Sharing out the kinetic energy in He₅H¹⁰⁺ as a pentagonal pyramid

Nuclei 1–5 (charge 2) are at height z = 0, 0.68 from the z axis, at azimuths 0°, 72°, …, 288°; nucleus 6 (charge 1) is at (0,0,0.64). They are held fixed. An electron in ℝ³, at distances r₁, …, r₆ from them, has H = −½Δ − 2/r₁ − … − 2/r₅ − 1/r₆ in atomic units. How well do fragments of fewer than 6 nuclei bound its ground energy E from below?

Bounds are rounded outwards (lower ones down, upper ones up). Gaps, and the percentages of them closed, come from the printed bounds.

The point group C₅v makes the sites within {1–5} equivalent. The distances are
site | to 1 | to 2 | to 3 | to 4 | to 5 | to 6
1 | 0 | 0.799 | 1.29 | 1.29 | 0.799 | 0.934
6 | 0.934 | 0.934 | 0.934 | 0.934 | 0.934 | 0

If H is an average of Hamiltonians with charges on fewer sites, E is at least the average of their ground energies, since H's ground state is a trial state for each of these fragments. If each fragment's weight is shared among its images under C₅v, it's enough to match the total charges 10 on {1–5} and 1 on {6}. Single atoms do best with charge 11 each and the weights 10/11 and 1/11, which gives E ≥ −60.5. For more sites, a search with linear programs picks weights, and charges in steps of 0.5. Pairs are certified in spheroidal coordinates, larger fragments by Birman–Schwinger.

With nearest-neighbour pairs:
−½Δ − 5.5/r₁ − 5.5/r₂ (sites 0.799 apart) ≥ −23.11, weight 9/11
−½Δ − 5.5/r₁ − 5.5/r₆ (sites 0.934 apart) ≥ −21.69, weight 2/11
The charges add up: (9/11)(11) + (2/11)(5.5) = 10 on {1–5}; (2/11)(5.5) = 1 on {6}. So E ≥ −(9/11)(23.11) − (2/11)(21.69) ≥ −22.86.

With all pairs:
−½Δ − 5.5/r₁ − 5.5/r₃ (sites 1.29 apart) ≥ −19.54, weight 9/11
−½Δ − 5.5/r₁ − 5.5/r₆ (sites 0.934 apart) ≥ −21.69, weight 2/11
The charges add up: (9/11)(11) + (2/11)(5.5) = 10 on {1–5}; (2/11)(5.5) = 1 on {6}. So E ≥ −(9/11)(19.54) − (2/11)(21.69) ≥ −19.94.

With triples:
−½Δ − 3/r₁ − 3.5/r₂ − 4/r₄ (sites 0.799, 1.29, 1.29 apart) ≥ −13.90, weight 2/7
−½Δ − 3.5/r₁ − 3.5/r₂ − 4/r₄ ≥ −14.88, weight 3/7
−½Δ − 4/r₁ − 4/r₃ − 3.5/r₆ (sites 1.29, 0.934, 0.934 apart) ≥ −16.19, weight 2/7
The charges add up: (2/7)(10.5) + (3/7)(11) + (2/7)(8) = 10 on {1–5}; (2/7)(3.5) = 1 on {6}. So E ≥ −(2/7)(13.90) − (3/7)(14.88) − (2/7)(16.19) ≥ −14.98.

With quadruples:
−½Δ − 3/r₁ − 2/r₂ − 2/r₃ − 3/r₄ (sites 0.799, 1.29, 1.29, 0.799, 1.29, 0.799 apart) ≥ −12.13, weight 2/5
−½Δ − 3.5/r₁ − 2.5/r₂ − 2.5/r₃ − 3.5/r₄ ≥ −15.34, weight 1/5
−½Δ − 2.5/r₁ − 3/r₂ − 3.5/r₄ − 2.5/r₆ (sites 0.799, 1.29, 0.934, 1.29, 0.934, 0.934 apart) ≥ −14.65, weight 2/5
The charges add up: (2/5)(10) + (1/5)(12) + (2/5)(9) = 10 on {1–5}; (2/5)(2.5) = 1 on {6}. So E ≥ −(2/5)(12.13) − (1/5)(15.34) − (2/5)(14.65) ≥ −13.78.

All 6 nuclei together, with 17 Sturmian shells each, give −12.9033 ≤ E ≤ −12.8982 in 3.5 s. Gaps are measured from −12.8982.
fragments | site sets tried | lower | gap/(−E) | previous gap closed | added time
atoms | 2 | −60.5 | 369% | – | –
nearest-neighbour pairs | 2 | −22.86 | 77% | 79% | 90 ms
all pairs | 3 | −19.94 | 55% | 29% | 60 ms
triples | 4 | −14.98 | 16% | 70% | 20 s
quadruples | 3 | −13.78 | 6.8% | 58% | 21 s

By weight, the chosen pairs are 1.23 apart, against 1.01 over all 15 pairs. Searching again without one pair and its equivalents takes −19.94 to −22.86 for {1,3} and −21.97 for {1,6}. The pair bound lets each fragment choose its own state, with these uncertified moments:
state | ⟨−½Δ⟩ | ⟨1/r⟩ at 1–5 | ⟨1/r⟩ at 6
{1,3}, charges 5.5, 5.5 | 14.4 | 3.09 | –
{1,6}, charges 5.5, 5.5 | 13.4 | 3.19 | 3.19
all 6 | 2.9 | 1.44 | 1.40
On average they pay 14.2 of kinetic energy for 34.1 of attraction, where the real state pays 2.9 for 15.8.

The nuclei repel by at least 51.19, so the −22.86 from nearest-neighbour pairs, unlike the atoms' bound, puts this geometry above −2, the energy of He⁺ and 5 distant bare nuclei.